One electron on the bare nuclei of C₄H₅N₃O (SMILES O=CNc1ncc[nH]1)

The 13 nuclei of C₄H₅N₃O are fixed by this idealized Z-matrix, in bohr and degrees:
O1
C2 O1 2.3
N3 C2 2.6 O1 127
C4 N3 2.6 C2 122 O1 0
N5 C4 2.5 N3 125 C2 180
C6 N5 2.6 C4 105 N3 180
C7 C6 2.6 N5 111 C4 0
N8 C7 2.6 C6 105 N5 0
H9 C2 2.1 O1 122 N3 180
H10 N3 1.9 C2 122 O1 180
H11 C6 2.05 N5 121 C4 180
H12 C7 2.05 C6 133 N5 180
H13 N8 1.9 C4 124 N3 0
One nonrelativistic electron in ℝ³ has H = −½Δ − Σ Zᵢ/rᵢ in atomic units. We enclose the deepest levels of this ion, C₄H₅N₃O⁵⁷⁺.

Bounds are rounded outwards (lower ones down, upper ones up). Percentages come from the printed numbers.

Near a nucleus Z, the other 12 attract by Φ + U₁ + U₂ + …, where the multipole Uₗ has the angular mean square (Mₗrˡ)²/(2l+1), so M₁ is the field. Its 1s level should be near e = −Z²/2 − Φ. Distances are shown rounded, but all sums use them unrounded.
O1: Φ = 6/2.3 + 7/4.39 + 6/5.37 + 7/7.87 + 6/8.93 + 6/7.65 + 7/5.08 + 1/3.85 + 1/6.07 + 1/11.0 + 1/8.74 + 1/3.87 ≈ 9.933, so e ≈ −41.933. The fields, 1.1 from C2, 0.36 from N3, 0.27 from N8, 0.21 from C4 and 8 more, combine to M₁ = 1.99; M₂ = 0.542 and M₃ = 0.222.
C2: Φ = 8/2.3 + 7/2.6 + 6/4.55 + 7/6.88 + 6/8.54 + 6/7.94 + 7/5.40 + 1/2.1 + 1/3.95 + 1/10.5 + 1/9.44 + 1/4.97 ≈ 12.392, so e ≈ −30.392. The fields, 1.5 from O1, 1.0 from N3, 0.29 from C4, 0.24 from N8 and 8 more, combine to M₁ = 1.72; M₂ = 0.785 and M₃ = 0.398.
N3: Φ = 8/4.39 + 2×6/2.6 + 7/4.52 + 6/6.58 + 6/6.68 + 7/4.57 + 1/3.88 + 1/1.9 + 1/8.43 + 1/8.52 + 1/5.11 ≈ 12.545, so e ≈ −37.045. The fields, 0.89 from C2, 0.89 from C4, 0.42 from O1, 0.34 from N5 and 8 more, combine to M₁ = 1.48; M₂ = 0.615 and M₃ = 0.284.
C4: Φ = 8/5.37 + 6/4.55 + 7/2.6 + 7/2.5 + 6/4.05 + 6/4.18 + 7/2.58 + 1/6.30 + 1/3.83 + 1/5.99 + 1/6.13 + 1/3.97 ≈ 14.928, so e ≈ −32.928. The fields, 1.1 from N5, 1.0 from N8, 1.0 from N3, 0.37 from C6 and 8 more, combine to M₁ = 0.561; M₂ = 0.829 and M₃ = 0.358.
N5: Φ = 8/7.87 + 6/6.88 + 7/4.52 + 6/2.5 + 6/2.6 + 6/4.29 + 7/4.21 + 1/8.41 + 1/4.88 + 1/4.06 + 1/6.30 + 1/6.01 ≈ 12.103, so e ≈ −36.603. The fields, 0.96 from C4, 0.89 from C6, 0.40 from N8, 0.34 from N3 and 8 more, combine to M₁ = 2.14; M₂ = 0.544 and M₃ = 0.241.
C6: Φ = 8/8.93 + 6/8.54 + 7/6.58 + 6/4.05 + 7/2.6 + 6/2.6 + 7/4.13 + 1/10.3 + 1/7.33 + 1/2.05 + 1/4.27 + 1/5.99 ≈ 11.963, so e ≈ −29.963. The fields, 1.0 from N5, 0.89 from C7, 0.41 from N8, 0.37 from C4 and 8 more, combine to M₁ = 1.98; M₂ = 0.559 and M₃ = 0.260.
C7: Φ = 8/7.65 + 6/7.94 + 7/6.68 + 6/4.18 + 7/4.29 + 6/2.6 + 7/2.6 + 1/9.97 + 1/8.001 + 1/4.19 + 1/2.05 + 1/4.07 ≈ 12.117, so e ≈ −30.117. The fields, 1.0 from N8, 0.89 from C6, 0.38 from N5, 0.34 from C4 and 8 more, combine to M₁ = 2.00; M₂ = 0.561 and M₃ = 0.258.
N8: Φ = 8/5.08 + 6/5.40 + 7/4.57 + 6/2.58 + 7/4.21 + 6/4.13 + 6/2.6 + 1/7.47 + 1/6.21 + 1/6.13 + 1/4.08 + 1/1.9 ≈ 13.198, so e ≈ −37.698. The fields, 0.90 from C4, 0.89 from C7, 0.40 from N5, 0.35 from C6 and 8 more, combine to M₁ = 1.49; M₂ = 0.609 and M₃ = 0.246.

Cutting space into disjoint balls and their exterior, with Neumann conditions, lowers every level. For a nucleus alone in a ball of radius d, the slopes of hydrogen's regular s and p solutions at Zd give floors, in units of Z²: O (d = 0.7) has its first two levels above −0.503×64 and −0.181×64; N (d = 0.8) has its first two levels above −0.503×49 and −0.181×49; C (d = 0.8) has its first two levels above −0.509×36 and −0.193×36; H (d = 0.5) has no level under −3.056. In C4's ball the others attract by at most Σ Z/(distance − 0.8) ≈ 8/4.57 + 6/3.75 + 7/1.8 + 7/1.7 + 6/3.25 + 6/3.38 + 7/1.78 + 1/5.50 + 1/3.03 + 1/5.19 + 1/5.33 + 1/3.17, which rounds up to 20.2. The exterior's potential is harmonic, so it is lowest on some ball's surface. For each ball, here are that attraction, the floors under its first two levels, and the floor under the potential on its surface.
ball | others | first | second | surface
O1 | 12.2 | −44.4 | −23.8 | −23.7
C2 | 16.7 | −35.1 | −23.7 | −24.2
N3 | 16.5 | −41.2 | −25.4 | −25.3
C4 | 20.2 | −38.6 | −27.2 | −27.7
N5 | 15.7 | −40.4 | −24.6 | −24.5
C6 | 15.7 | −34.1 | −22.7 | −23.2
C7 | 15.9 | −34.3 | −22.9 | −23.4
N8 | 17.4 | −42.1 | −26.3 | −26.2
H13 (the worst H) | 16.7 | −19.8 | – | −18.7
So at most 8 levels lie under ρ = −27.7, set by C4's surface, and the ground energy is at least −44.4, against −1682 for the united atom.

With that count, Temple's lower bound lies about σ²/(−27.7 − e) under the energy of a trial function with variance σ². A plain 1s has σ² ≈ M₁²/Z² + 9M₂²/2Z⁴ + 45M₃²/Z⁶. The factor 1 + Σ Uₗ(1/(lZ²) + r/((l+1)Z)), over l ≤ L, cancels those multipoles and gains about 9M₁²/4Z⁴ + 15M₂²/2Z⁶ + 525M₃²/8Z⁸.
O1: σ² ≈ 1.99²/64 + 0.542²/910 + 0.222²/5825 ≈ 0.062, and with every remainder bounded it is at most 0.063, costing 0.063/14.2 = 0.0044. Polarizing gains 0.0022 + 8.4×10⁻⁶ + 1.9×10⁻⁷, and leaves σ² ≤ 0.00049, 4.9×10⁻⁵, 3.8×10⁻⁵ for L = 1, 2, 3.
C2: σ² ≈ 1.72²/36 + 0.785²/288 + 0.398²/1037 ≈ 0.084, and with every remainder bounded it is at most 0.086, costing 0.086/2.69 = 0.032. Polarizing gains 0.0051 + 9.9×10⁻⁵ + 6.2×10⁻⁶, and leaves σ² ≤ 0.0028, 0.00051, 0.00028 for L = 1, 2, 3.
N3: σ² ≈ 1.48²/49 + 0.615²/534 + 0.284²/2614 ≈ 0.045, and with every remainder bounded it is at most 0.046, costing 0.046/9.35 = 0.0049. Polarizing gains 0.0021 + 2.4×10⁻⁵ + 9.2×10⁻⁷, and leaves σ² ≤ 0.00084, 7.6×10⁻⁵, 3.7×10⁻⁵ for L = 1, 2, 3.
C4: σ² ≈ 0.561²/36 + 0.829²/288 + 0.358²/1037 ≈ 0.011, and with every remainder bounded it is at most 0.012, costing 0.012/5.23 = 0.0023. Polarizing gains 0.00055 + 0.00011 + 5.0×10⁻⁶, and leaves σ² ≤ 0.0027, 0.00017, 2.3×10⁻⁵ for L = 1, 2, 3.
N5: σ² ≈ 2.14²/49 + 0.544²/534 + 0.241²/2614 ≈ 0.094, and with every remainder bounded it is at most 0.095, costing 0.095/8.90 = 0.011. Polarizing gains 0.0043 + 1.9×10⁻⁵ + 6.6×10⁻⁷, and leaves σ² ≤ 0.00087, 0.00018, 0.00015 for L = 1, 2, 3.
C6: σ² ≈ 1.98²/36 + 0.559²/288 + 0.260²/1037 ≈ 0.11, and with every remainder bounded it is at most 0.12, costing 0.12/2.26 = 0.053. Polarizing gains 0.0068 + 5.0×10⁻⁵ + 2.6×10⁻⁶, and leaves σ² ≤ 0.0021, 0.00048, 0.00040 for L = 1, 2, 3.
C7: σ² ≈ 2.00²/36 + 0.561²/288 + 0.258²/1037 ≈ 0.11, and with every remainder bounded it is at most 0.12, costing 0.12/2.42 = 0.050. Polarizing gains 0.0069 + 5.1×10⁻⁵ + 2.6×10⁻⁶, and leaves σ² ≤ 0.0021, 0.00050, 0.00042 for L = 1, 2, 3.
N8: σ² ≈ 1.49²/49 + 0.609²/534 + 0.246²/2614 ≈ 0.046, and with every remainder bounded it is at most 0.047, costing 0.047/10.0 = 0.0047. Polarizing gains 0.0021 + 2.4×10⁻⁵ + 6.9×10⁻⁷, and leaves σ² ≤ 0.00086, 6.7×10⁻⁵, 4.0×10⁻⁵ for L = 1, 2, 3.

Lehmann's method treats the 8 functions together: if (H−λ)(H−ρ) is negative on the span of m of them, m levels lie between λ and ρ. Terms between sites are bounded by Cauchy–Schwarz. This and Ritz's upper bounds take 1.3 s of interval arithmetic. The table has each level's enclosure without polarization, its widths before rounding as L grows, and the best enclosure.
level | near | L=0 | widths at L=1, 2, 3 | best | width/Φ
1 | O1 | [−41.9373, −41.9328] | 3×10⁻⁵, 3×10⁻⁶, 2×10⁻⁶ | [−41.935083, −41.935080] | 3×10⁻⁵%
2 | N8 | [−37.7026, −37.6978] | 9×10⁻⁵, 6×10⁻⁶, 4×10⁻⁶ | [−37.700015, −37.700010] | 4×10⁻⁵%
3 | N3 | [−37.0498, −37.0448] | 9×10⁻⁵, 8×10⁻⁶, 4×10⁻⁶ | [−37.046909, −37.046904] | 4×10⁻⁵%
4 | N5 | [−36.614, −36.602] | 0.0001, 2×10⁻⁵, 1×10⁻⁵ | [−36.60722, −36.60719] | 0.0002%
5 | C4 | [−32.9302, −32.9279] | 0.0005, 3×10⁻⁵, 5×10⁻⁶ | [−32.928626, −32.928620] | 4×10⁻⁵%
6 | C2 | [−30.425, −30.392] | 0.001, 0.0002, 0.0001 | [−30.39757, −30.39747] | 0.0008%
7 | C7 | [−30.164, −30.116] | 0.0009, 0.0002, 0.0002 | [−30.1238, −30.1236] | 0.002%
8 | C6 | [−30.013, −29.963] | 0.0009, 0.0002, 0.0002 | [−29.9703, −29.9700] | 0.003%

The N levels spread over at least 1.09, from N8 up to N5. The C levels spread over at least 2.95, from C4 up to C6. To more digits C7's e is in [−30.1165808, −30.1165807], so level 7 lies between 0.00701 and 0.00722 below it. The balls' −44.4 was 5.9% too low.